From DQG towards DQG+T1+T2, one inequality at a time: H₂AlNH₂, (4e, 5o)

The model geometry is C2v, with these bond lengths in Å: Al–N 1.80; N–H1, N–H2 1.01; Al–H3, Al–H4 1.59. Angles: H1–N–Al 125°, H3–Al–N 121°. Dihedral: H1–N–Al–H3 −90°. H is the Coulomb Hamiltonian of 4 electrons in the 5 natural orbitals of a ¹A₁ CASSCF/cc-pVDZ solution, with 10 inner orbitals (6 a₁, 2 b₁, 2 b₂) kept full. This finite model is defined by its integrals in double precision, and its lower bounds say nothing about the continuum.

Orbitals (C2v labels; main atomic weights; outer means beyond the valence shells):
1 (a₁): σ(Al–H); H3/H4 1s 53%, Al 3s 32%
2 (b₂): σ(Al–H); H3/H4 1s 65%, Al 3p 31%
3 (a₁): σ*(Al–H); H3/H4 1s 44%, Al 3s 44%
4 (b₂): σ*(Al–H); Al 3p 49%, H3/H4 1s 31%, non-valence 16%
5 (b₁): partly outer

The determinant Φ with occupations |22000⟩ lies at −298.6980 hartree. E is H's lowest singlet eigenvalue, in millihartree (mEh) from there, and −E will be called the correlation energy. Starting from the DQG lower bound, how much does each short violated inequality of type T1 or T2 buy?

Energy bounds are rounded outwards (lower ones down, upper ones up). The gaps and percentages that follow come from the printed numbers.

⟨H⟩ is linear in the one- and two-electron density matrices (the moments), so its minimum under conditions that every state obeys is a lower bound, here certified in interval arithmetic. The minimizing moments are called the optimum. With annihilators a, occupations n = a†a and their total N, ⟨B†B⟩ ≥ 0 for any linear combination B of monomials aa (D), a†a† (Q) or a†a (G). For aaa (T1) or a†aa (T2), the three-electron terms cancel in ⟨B†B + BB†⟩ ≥ 0. The moments are spin-invariant, and obey the sum rules ⟨X(N − 4)⟩ = ⟨XS_z⟩ = 0 for X = 1 or a†a.

Full CI (18 ¹A₁ functions) gives a state Ψ with the leading weights |22000⟩ 0.977, |11110⟩ 0.0085, |20200⟩ 0.0065, |02200⟩ 0.0030, |02002⟩ 0.0020, |20020⟩ 0.0017 and occupations 1.980, 1.974, 0.028, 0.014, 0.005. Ψ proves E ≤ −30.3734 and is numerically exact, so a lower bound's gap to that is its own slack. DQG gives E ≥ −31.003, a gap of 2.1% of the correlation energy, and DQG+T1+T2 gives E ≥ −30.3744 (0.0033%, in 0.1 s). Each step below finds a few monomials that expose a violation in the last optimum, imposes the condition on all their combinations (a small block of its matrix), and minimizes again. Progress is given as a share of the way from DQG to DQG+T1+T2. Moments are uncertified, and those of the DQG optimum include the occupations 1.979, 1.972, 0.029, 0.014, 0.006.

Step 1. The optimum violates T2 on orbitals 1, 2 [σ(Al–H)] and 3, 4 [σ*(Al–H)]. Take B₁ = a†₄↑a₂↑a₁↑, B₂ = a†₁↓a₄↓a₂↑ and B₃ = a†₁↓a₃↓a₁↑ (braces are anticommutators).
rounded mean of | Ψ | DQG
{B₁†, B₁} = n₁↑n₂↑(1−n₄↑) + (1−n₁↑)(1−n₂↑)n₄↑ = n₄↑ + n₁↑n₂↑ − n₁↑n₄↑ − n₂↑n₄↑ | 0.9771 | 0.9784
{B₂†, B₂} = (1−n₁↓)n₂↑n₄↓ + n₁↓(1−n₂↑)(1−n₄↓) | 0.0077 | 0.0084
{B₃†, B₃} = n₁↑(1−n₁↓)n₃↓ + (1−n₁↑)n₁↓(1−n₃↓) | 0.0046 | 0.0031
{B₁†, B₂} = −[n₂↑ + (1−n₂↑)]a†₁↑a†₁↓a₄↓a₄↑ = −a†₁↑a†₁↓a₄↓a₄↑ | 0.0284 | 0.0312
{B₁†, B₃} = [n₁↑ + (1−n₁↑)]a†₁↓a†₂↑a₄↑a₃↓ = a†₁↓a†₂↑a₄↑a₃↓ | 0.0475 | 0.0482
{B₂†, B₃} = [(1−n₁↓) + n₁↓]a†₂↑a†₄↓a₃↓a₁↑ = a†₂↑a†₄↓a₃↓a₁↑ | 0.0052 | 0.0052
For B = B₁ + 8B₂ − 18B₃, the last column gives ⟨B†B + BB†⟩ = 0.9784 + 64×0.0084 + 324×0.0031 + 16×0.0312 − 36×0.0482 − 288×0.0052 = −0.2132, against 0.2071 in Ψ. Then E ≥ −30.842, up by 0.161, and 26% of the way.

Step 2. The optimum violates T1 on orbitals 1, 2 [σ(Al–H)], 3, 4 [σ*(Al–H)] and 5 [partly outer]. Take B₁ = a₅↑a₄↓a₃↑, B₂ = a₅↑a₄↑a₃↓, B₃ = a₅↑a₂↓a₁↑ and B₄ = a₅↑a₂↑a₁↓.
rounded mean of | Ψ | after step 1
{B₁†, B₁} = n₃↑n₄↓n₅↑ + (1−n₃↑)(1−n₄↓)(1−n₅↑) = 1 − n₃↑ − n₄↓ − n₅↑ + n₃↑n₄↓ + n₃↑n₅↑ + n₄↓n₅↑ | 0.9812 | 0.9818
{B₂†, B₂} = n₃↓n₄↑n₅↑ + (1−n₃↓)(1−n₄↑)(1−n₅↑) | 0.9812 | 0.9816
{B₃†, B₃} = n₁↑n₂↓n₅↑ + (1−n₁↑)(1−n₂↓)(1−n₅↑) | 0.0043 | 0.0039
{B₄†, B₄} = n₁↓n₂↑n₅↑ + (1−n₁↓)(1−n₂↑)(1−n₅↑) | 0.0043 | 0.0038
{B₁†, B₂} = [n₅↑ + (1−n₅↑)]a†₃↑a†₄↓a₄↑a₃↓ = a†₃↑a†₄↓a₄↑a₃↓ | −0.0042 | −0.0038
{B₁†, B₃} = [n₅↑ + (1−n₅↑)]a†₃↑a†₄↓a₂↓a₁↑ = a†₃↑a†₄↓a₂↓a₁↑ | 0.0475 | 0.0488
{B₁†, B₄} = [n₅↑ + (1−n₅↑)]a†₃↑a†₄↓a₂↑a₁↓ = a†₃↑a†₄↓a₂↑a₁↓ | −0.0443 | −0.0413
{B₂†, B₃} = [n₅↑ + (1−n₅↑)]a†₃↓a†₄↑a₂↓a₁↑ = a†₃↓a†₄↑a₂↓a₁↑ | −0.0443 | −0.0413
{B₂†, B₄} = [n₅↑ + (1−n₅↑)]a†₃↓a†₄↑a₂↑a₁↓ = a†₃↓a†₄↑a₂↑a₁↓ | 0.0475 | 0.0488
{B₃†, B₄} = [n₅↑ + (1−n₅↑)]a†₁↑a†₂↓a₂↑a₁↓ = a†₁↑a†₂↓a₂↑a₁↓ | −0.0042 | −0.0032
For B = B₁ − B₂ − 9B₃ + 9B₄, the last column gives ⟨B†B + BB†⟩ = 0.9818 + 0.9816 + 81×0.0039 + 81×0.0038 + 2×0.0038 − 18×0.0488 − 18×0.0413 − 18×0.0413 − 18×0.0488 + 162×0.0032 = −0.1305, against 0.0430 in Ψ. Then E ≥ −30.684, up by 0.158, and 51% of the way.

Step 3. The optimum violates T2 on orbitals 1, 2 [σ(Al–H)] and 4 [σ*(Al–H)]. Take B₁ = a†₄↓a₄↑a₂↑ and B₂ = a†₁↓a₂↑a₁↑.
rounded mean of | Ψ | after step 2
{B₁†, B₁} = n₂↑n₄↑(1−n₄↓) + (1−n₂↑)(1−n₄↑)n₄↓ = n₄↓ + n₂↑n₄↑ − n₂↑n₄↓ − n₄↑n₄↓ | 0.00395 | 0.00326
{B₂†, B₂} = n₁↑(1−n₁↓)n₂↑ + (1−n₁↑)n₁↓(1−n₂↑) | 0.00004 | −0.00004
{B₁†, B₂} = −[n₂↑ + (1−n₂↑)]a†₁↓a†₄↑a₄↓a₁↑ = −a†₁↓a†₄↑a₄↓a₁↑ | −0.00029 | −0.00062
The last column's −0.00004 for B₂ is already impossible, and the cross term makes it worse. For B = B₁ + 4B₂, ⟨B†B + BB†⟩ = 0.00326 − 16×0.00004 − 8×0.00062 = −0.00234, against 0.00227 in Ψ. Then E ≥ −30.656, up by 0.028, and 55% of the way.

Step 4. The optimum violates T2 on orbitals 1, 2 [σ(Al–H)] and 3, 4 [σ*(Al–H)]. Take B₁ = a†₄↓a₂↑a₁↑, B₂ = a†₁↓a₄↑a₂↑, B₃ = a†₂↓a₃↑a₂↑ and B₄ = a†₂↓a₂↑a₁↑.
rounded mean of | Ψ | after step 3
{B₁†, B₁} = n₁↑n₂↑(1−n₄↓) + (1−n₁↑)(1−n₂↑)n₄↓ = n₄↓ + n₁↑n₂↑ − n₁↑n₄↓ − n₂↑n₄↓ | 0.97705 | 0.97721
{B₂†, B₂} = (1−n₁↓)n₂↑n₄↑ + n₁↓(1−n₂↑)(1−n₄↑) | 0.00766 | 0.00784
{B₃†, B₃} = n₂↑(1−n₂↓)n₃↑ + (1−n₂↑)n₂↓(1−n₃↑) | 0.00455 | 0.00450
{B₄†, B₄} = n₁↑n₂↑(1−n₂↓) + (1−n₁↑)(1−n₂↑)n₂↓ | 0.00003 | 0.00022
{B₁†, B₂} = [n₂↑ + (1−n₂↑)]a†₁↑a†₁↓a₄↓a₄↑ = a†₁↑a†₁↓a₄↓a₄↑ | −0.02837 | −0.03069
{B₁†, B₃} = [n₂↑ + (1−n₂↑)]a†₁↑a†₂↓a₄↓a₃↑ = a†₁↑a†₂↓a₄↓a₃↑ | 0.04753 | 0.04764
{B₁†, B₄} = −[n₁↑n₂↑ − (1−n₁↑)(1−n₂↑)]a†₂↓a₄↓ = (1 − n₁↑ − n₂↑)a†₂↓a₄↓ | 0.00008 | −0.00026
{B₂†, B₃} = −[n₂↑ + (1−n₂↑)]a†₂↓a†₄↑a₃↑a₁↓ = −a†₂↓a†₄↑a₃↑a₁↓ | −0.00518 | −0.00523
{B₂†, B₄} = −[n₂↑ + (1−n₂↑)]a†₂↓a†₄↑a₁↓a₁↑ = −a†₂↓a†₄↑a₁↓a₁↑ | −0.00017 | 0.00008
{B₃†, B₄} = −[n₂↑(1−n₂↓) − (1−n₂↑)n₂↓]a†₃↑a₁↑ = −(n₂↑ − n₂↓)a†₃↑a₁↑ | 0.00011 | 0.00056
For B = B₁ − 11B₂ − 20B₃ + 21B₄, the last column gives ⟨B†B + BB†⟩ = 0.97721 + 121×0.00784 + 400×0.00450 + 441×0.00022 + 22×0.03069 − 40×0.04764 − 42×0.00026 − 440×0.00523 − 462×0.00008 − 840×0.00056 = −0.22703, against 0.17038 in Ψ. Then E ≥ −30.609, up by 0.047, and 63% of the way.

Step 5. The optimum violates T2 on orbitals 1, 2 [σ(Al–H)] and 3, 4 [σ*(Al–H)]. Take B₁ = a†₄↓a₃↑a₂↑ and B₂ = a†₃↓a₃↑a₁↑.
rounded mean of | Ψ | after step 4
{B₁†, B₁} = n₂↑n₃↑(1−n₄↓) + (1−n₂↑)(1−n₃↑)n₄↓ = n₄↓ + n₂↑n₃↑ − n₂↑n₄↓ − n₃↑n₄↓ | 0.00470 | 0.00456
{B₂†, B₂} = n₁↑n₃↑(1−n₃↓) + (1−n₁↑)(1−n₃↑)n₃↓ | 0.00395 | 0.00342
{B₁†, B₂} = −[n₃↑ + (1−n₃↑)]a†₂↑a†₃↓a₄↓a₁↑ = −a†₂↑a†₃↓a₄↓a₁↑ | −0.00426 | −0.00405
In the last column the cross term's size exceeds the Cauchy–Schwarz limit √(0.00456×0.00342) = 0.00395. For B = 4B₁ + 5B₂, ⟨B†B + BB†⟩ = 16×0.00456 + 25×0.00342 − 40×0.00405 = −0.00354, against 0.00355 in Ψ. Then E ≥ −30.591, up by 0.018, and 66% of the way.

Step 6. The optimum violates T2 on orbitals 2 [σ(Al–H)] and 5 [partly outer]. For B = a†₅↓a₅↑a₂↑, {B†, B} = n₂↑n₅↑(1−n₅↓) + (1−n₂↑)(1−n₅↑)n₅↓ = n₅↓ + n₂↑n₅↑ − n₂↑n₅↓ − n₅↑n₅↓ has the rounded mean 0.00000 in Ψ, but −0.00003 in that optimum. Then E ≥ −30.585, up by 0.006, and 66% of the way.

Step 7. The optimum violates T2 on orbitals 1, 2 [σ(Al–H)] and 3 [σ*(Al–H)]. Take B₁ = a†₂↓a₃↑a₁↑, B₂ = a†₁↓a₃↑a₂↑ and B₃ = a†₁↓a₂↑a₁↑.
rounded mean of | Ψ | after step 6
{B₁†, B₁} = n₁↑(1−n₂↓)n₃↑ + (1−n₁↑)n₂↓(1−n₃↑) = n₂↓ − n₁↑n₂↓ + n₁↑n₃↑ − n₂↓n₃↑ | 0.00933 | 0.00989
{B₂†, B₂} = (1−n₁↓)n₂↑n₃↑ + n₁↓(1−n₂↑)(1−n₃↑) | 0.00504 | 0.00509
{B₃†, B₃} = n₁↑(1−n₁↓)n₂↑ + (1−n₁↑)n₁↓(1−n₂↑) | 0.00004 | 0.00007
{B₁†, B₂} = −[n₃↑ + (1−n₃↑)]a†₁↑a†₁↓a₂↓a₂↑ = −a†₁↑a†₁↓a₂↓a₂↑ | −0.00641 | −0.00672
{B₁†, B₃} = [n₁↑ + (1−n₁↑)]a†₁↓a†₃↑a₂↓a₂↑ = a†₁↓a†₃↑a₂↓a₂↑ | −0.00010 | −0.00028
{B₂†, B₃} = −[(1−n₁↓)n₂↑ − n₁↓(1−n₂↑)]a†₃↑a₁↑ = (n₁↓ − n₂↑)a†₃↑a₁↑ | −0.00003 | −0.00010
For B = 2B₁ + 3B₂ + 6B₃, the last column gives ⟨B†B + BB†⟩ = 4×0.00989 + 9×0.00509 + 36×0.00007 − 12×0.00672 − 24×0.00028 − 36×0.00010 = −0.00307, against 0.00372 in Ψ. Then E ≥ −30.583, up by 0.002, and 67% of the way.

Step 8. The optimum violates T2 on orbitals 1, 2 [σ(Al–H)] and 3, 4 [σ*(Al–H)]. Take B₁ = a†₃↓a₄↑a₁↑, B₂ = a†₄↓a₄↑a₂↑ and B₃ = a†₃↓a₄↑a₃↑.
rounded mean of | Ψ | after step 7
{B₁†, B₁} = n₁↑(1−n₃↓)n₄↑ + (1−n₁↑)n₃↓(1−n₄↑) = n₃↓ − n₁↑n₃↓ + n₁↑n₄↑ − n₃↓n₄↑ | 0.004723 | 0.004725
{B₂†, B₂} = n₂↑n₄↑(1−n₄↓) + (1−n₂↑)(1−n₄↑)n₄↓ | 0.003946 | 0.003564
{B₃†, B₃} = n₃↑(1−n₃↓)n₄↑ + (1−n₃↑)n₃↓(1−n₄↑) | 0.000040 | 0.000132
{B₁†, B₂} = −[n₄↑ + (1−n₄↑)]a†₁↑a†₄↓a₃↓a₂↑ = −a†₁↑a†₄↓a₃↓a₂↑ | −0.004257 | −0.004087
{B₁†, B₃} = [(1−n₃↓)n₄↑ − n₃↓(1−n₄↑)]a†₁↑a₃↑ = −(n₃↓ − n₄↑)a†₁↑a₃↑ | −0.000084 | −0.000010
{B₂†, B₃} = −[n₄↑ + (1−n₄↑)]a†₂↑a†₃↓a₄↓a₃↑ = −a†₂↑a†₃↓a₄↓a₃↑ | 0.000103 | 0.000178
For B = 3B₁ + 4B₂ − 3B₃, the last column gives ⟨B†B + BB†⟩ = 9×0.004725 + 16×0.003564 + 9×0.000132 − 24×0.004087 + 18×0.000010 − 24×0.000178 = −0.001443, against 0.002875 in Ψ. Then E ≥ −30.572, up by 0.011, and 69% of the way.

Some later steps, taken in the same way:
step | type | the block's lowest eigenvalue | E ≥ | of the way | gap over −E
10 | T2 | −0.000041 | −30.550 | 72% | 0.58%
15 | T2 | −0.000034 | −30.537 | 74% | 0.54%
20 | T2 | −0.000037 | −30.512 | 78% | 0.46%
30 | T2 | −0.000006 | −30.484 | 83% | 0.36%
36 | T2 | −0.000003 | −30.482 | 83% | 0.36%

At step 10, withdrawing the block of step 1, 2, 3, 4, 5, 6, 7 or 8 would cost under 0.001, 0.084, 0.003, 0.059, under 0.001, 0.002, 0.004 or 0.006 mEh. After step 36 the search finds nothing more to add. After step 36, the whole matrices still have an eigenvalue of −0.00022 in T1 and −0.00017 in T2.